Gap of a valence-bond solid of spin 5/2

An infinite chain repeats the sites A, B, of spins 5/2, 5/2. H = Σhᵢ has 3P(5) on AB and 3P(2) + 2P(3) + P(4) + P(5) on BA, where P(J) projects two neighbours on total spin J. Bound the bulk gap Δ.

All bounds are rounded outwards (lower ones down, upper ones up). The percentage width comes from the printed bounds, as does the percentage after “at least”, which is rounded down.

The ground state Ω has n = 1, 4 spin-½ singlets on AB, BA, which caps J at 4, 1, and is unique by the AKLT argument. With x = Sᵢ·Sᵢ₊₁:
AB: J = 0, 1, 2, 3, 4, 5 has x = −35/4, −31/4, −23/4, −11/4, 5/4, 25/4, so h = (4x + 35)(4x + 31)(4x + 23)(4x + 11)(4x − 5)/38707200
BA: J = 0, 1, 2, 3, 4, 5 has x = −35/4, −31/4, −23/4, −11/4, 5/4, 25/4

Upper bounds. The single mode ΣuᵢSᵢᶻΩ is orthogonal to Ω. Sᵢᶻ raises a bond's total spin J by at most 1, so the bond costs K|uᵢ − uᵢ₊₁|², with K the product of the top J's probability, the mean squared matrix element and the first penalty. Correlations are ⟨SᵢᶻSⱼᶻ⟩ = (Sᵢ+1)(Sⱼ+1)/3 times −n/(n+2) for each bond between.
bond | J: probability | squared element | K | −n/(n+2)
AB | 0: 1/15, 1: 14/75, 2: 4/15, 3: 7/25, 4: 1/5 | 4 → 5: 55/108 | 11/36 | −1/3
BA | 0: 5/12, 1: 7/12 | 1 → 2: 16/9 | 28/9 | −2/3
For uᵢ = (−1)ⁱ a cell has energy 41/3 and squared norm 21, so Δ ≤ 41/63. Optimizing a plane wave that alters Ω's matrix-product tensors on 1, 2, 3 sites (13, 112, 368 parameters, 0.7 s) gives Δ ≤ 0.491, 0.391, 0.378 at a phase per cell of 0. On 2 sites, waves with Sᶻ = 0, 1, 2 give 0.391, 0.391, 1.01.

On three sites the penalized spins of the two bonds overlap by 6j symbols. The lowest sectors of h₁ + h₂ with several states in which both bonds can be penalized:
sites | total spin | bond spins | overlaps | least nonzero level
ABA | 5/2 | 5 × 2,3,4,5 | [[5√55/84,5√77/252,√11/84,1/252]] | (E − 1)(21168E⁴ − 190512E³ + 572797E² − 698277E + 294624) = 0, E = 0.9950
ABA | 7/2 | 5 × 2,3,4,5 | [[5√33/42,√77/21,1/7,1/42]] | (E − 1)(294E⁴ − 2646E³ + 6962E² − 6429E + 1782) = 0, E = 0.4967
ABA | 9/2 | 5 × 2,3,4,5 | [[√3003/84,√65/12,√91/28,1/12]] | 1
ABA | 11/2 | 5 × 3,4,5 | [[√182/18,√14/6,2/9]] | 1
ABA | 13/2 | 5 × 4,5 | [[√3/2,1/2]] | 1
BAB has the same least levels as ABA.
Over all sectors, listed or not, the nonzero levels are at least 0.4966 on ABA and BAB. As H² ≥ Σ(hᵢ + hᵢ₊₁)² − Σhᵢ², and h² is at most its largest weight times h, H² ≥ γH holds with γ, set by AB, equal to 0.4966 + 0.4966 − 3, which is not positive.

Lower bounds. Let εₘ be the least nonzero level of m consecutive terms with open ends. Terms more than 1 apart commute, so their products are ≥ 0, and ‖h‖ ≤ 3. Squaring the block and adding its translates, as Knabe did, then gives Δ ≥ (mεₘ − 3)/(m − 1), which no length below makes positive. More flexibly, a semidefinite program makes Σᵢⱼhᵢhⱼ/(m − |i − j|) − γΣhᵢ/m + Y⊗1 − 1⊗Y ≥ 0 on the block, where Y acts on the excited states of m − 1 terms, within each total spin. Over all translates Y cancels and only distant products are missing, so H² ≥ γH and Δ ≥ γ.
m | largest matrix | εₘ ≥ | its total spin and sites | unknowns in Y | γ | seconds
2 | 6 | 0.4966 | 7/2, ABA | 5 | fails (≈ −1.8) | 0.05
3 | 24 | 0.4398 | 2, ABAB | 118 | 0.0560 | 0.3
4 | 120 | 0.4455 | 7/2, ABABA | 2701 | 0.336 | 8

What mattered at m = 3. Each version of that inequality is limited by a worst block state (uncertified), whose products at distance 0, 1, … add up to about the best γ, in units of its energy. With Y = 0 it has 22, 56, 22% of its energy on successive terms, whereas Y forces equal shares, on average over where the block starts.
version | % of its energy in the leading parts of h | products by distance | γ
Y = 0 | AB(5): 44, BA(2): 33, BA(3): 19, BA(4): 4, the rest: <1 | 2.742, −3.397, 0.130 | none
no products beyond distance 1 | AB(5): 48, BA(2): 35, BA(3): 15, BA(4): 2, the rest: <1 | 2.813, −3.978 | none
full | AB(5): 51, BA(2): 38, BA(3): 10, BA(4): 1, the rest: <1 | 2.8866, −3.1399, 0.3094 | 0.0560

So 0.336 ≤ Δ ≤ 0.378, a width of 11% of the upper bound. The bound from the best explicit u above is too high by at least 72%.